Ising network of five spins with a mode that stretches two bonds

With Pauli matrices X, Y, Z, and no cut-off on the quanta, whose energy is the unit,
H = h + a†a + gV(a + a†), g = 0.4,
h = 0.5(X₁ + X₂ + X₃ + X₄ + X₅) + 0.5(Z₁Z₂ + Z₂Z₃ + Z₂Z₄ + Z₂Z₅ + Z₃Z₄ + Z₃Z₅ + Z₄Z₅),
V = Z₂Z₃ + Z₄Z₅.
Enclose the lowest energy E.

Bounds are rounded outwards (lower ones down, upper ones up). Gaps come from the printed numbers.

h has the lowest level −2.999. With |A|² = A†A, dropping |a + gV|² leaves h − 0.16V² ≥ −3.426, where
V² = 2 + 2Z₂Z₃Z₄Z₅.
The bound ignores the commutators
C = [h, V] = −i(Y₂Z₃ + Z₂Y₃ + Y₄Z₅ + Z₄Y₅),
D = [V, C] = −2(X₂ + X₃ + X₄ + X₅),
C†C = 4 + 2(X₂X₃ + X₄X₅) + 2(Y₂Z₃Y₄Z₅ + Y₂Z₃Z₄Y₅ + Z₂Y₃Y₄Z₅ + Z₂Y₃Z₄Y₅).

Eigenstates have ⟨[H, Va]⟩ = ⟨(C − V)a − gV²⟩ = 0. Adding cg times this and its adjoint turns the square into |a + g(1 − c)V − gcC|², and leaves h − g²[(1 + c²)V² − c(1 − c)D + c²C†C]. Its lowest level, a lower bound on E for any c, is at least −3.346 at c = 0.1, −3.323 at 0.15, −3.313 at 0.2, −3.314 at 0.25 and −3.327 at 0.3 (near the best of eleven values tried, 10 ms in all). For c = 0.2 the operator is
h − 0.1664V² + 0.0256D − 0.0064C†C = −0.3584 + 0.5X₁ + 0.4488(X₂ + X₃ + X₄ + X₅) + 0.5(Z₁Z₂ + Z₂Z₃ + Z₂Z₄ + Z₂Z₅ + Z₃Z₄ + Z₃Z₅ + Z₄Z₅) − 0.0128(X₂X₃ + X₄X₅) − 0.0128(Y₂Z₃Y₄Z₅ + Y₂Z₃Z₄Y₅ + Z₂Y₃Y₄Z₅ + Z₂Y₃Z₄Y₅) − 0.3328Z₂Z₃Z₄Z₅.

The adiabatic bound works with the coordinate q = (a + a†)/2 instead. The zero-point energy of an oscillator of frequency κ gives a†a ≥ (1 − κ²)q² − (1 − κ)/2, and what is left can be minimized at each q. The lowest level of h + 0.8qV is concave in q, so it lies above its chords, and its slope is at most 1.6 in size. At q = −1, −0.8, …, 1 it is at least −3.718, −3.467, −3.246, −3.076, −2.987, −3, −3.102, −3.265, −3.468, −3.697, −3.944. With κ = 0.45 the worst piece is −2.781 − 1.145q + 0.7975q² − 0.275, at q ≈ 0.718, so E ≥ −3.467. A finer and wider grid gives −3.465 at κ = 0.45, and a coherent state at q = 0.5 gives E ≤ −3.112.

Ritz gives −3.173 with 1 quantum, −3.212 with 2 and −3.22277 with 4. From below, E ≥ x if every 32×32 pivot Fₙ = h + n − x − (n + 1)g²VFₙ₊₁⁻¹V is positive, where a completed square shows Fₙ ≥ n/2 for large n. With that and Ritz at 16 quanta, E is in [−3.2229758, −3.2229757] (40 ms). Relative to the shift from h's level (≈ 0.224) the gaps are 91% (square), 40% (commutator) and 108% (adiabatic).

uncertified means | h | V² | D | C†C
lowest level at c = 0 | −2.97 | 2.82 | 6.53 | 5.28
at c = 0.2 | −2.96 | 2.88 | 6.37 | 5.19
Ritz state, with ⟨a†a⟩ ≈ 0.19 | −2.87 | 2.85 | 6.02 | 6.52

As g varies, with the lower bounds on the left:
g | square | commutator (c) | adiabatic (κ) | E | coherent state
0.1 | −3.025 | −3.017 (0.2) | −3.056 (0.93) | [−3.011, −3.010] | −3.000
0.2 | −3.101 | −3.071 (0.2) | −3.148 (0.8) | [−3.048, −3.047] | −3.007
0.3 | −3.233 | −3.167 (0.2) | −3.281 (0.65) | [−3.114, −3.113] | −3.030
0.4 | −3.426 | −3.313 (0.2) | −3.465 (0.45) | [−3.223, −3.222] | −3.112
0.6 | −4.022 | −3.810 (0.2) | −4.062 (0.2) | [−3.674, −3.673] | −3.614
0.8 | −4.944 | −4.690 (0.15) | −5.041 (0.1) | [−4.589, −4.588] | −4.566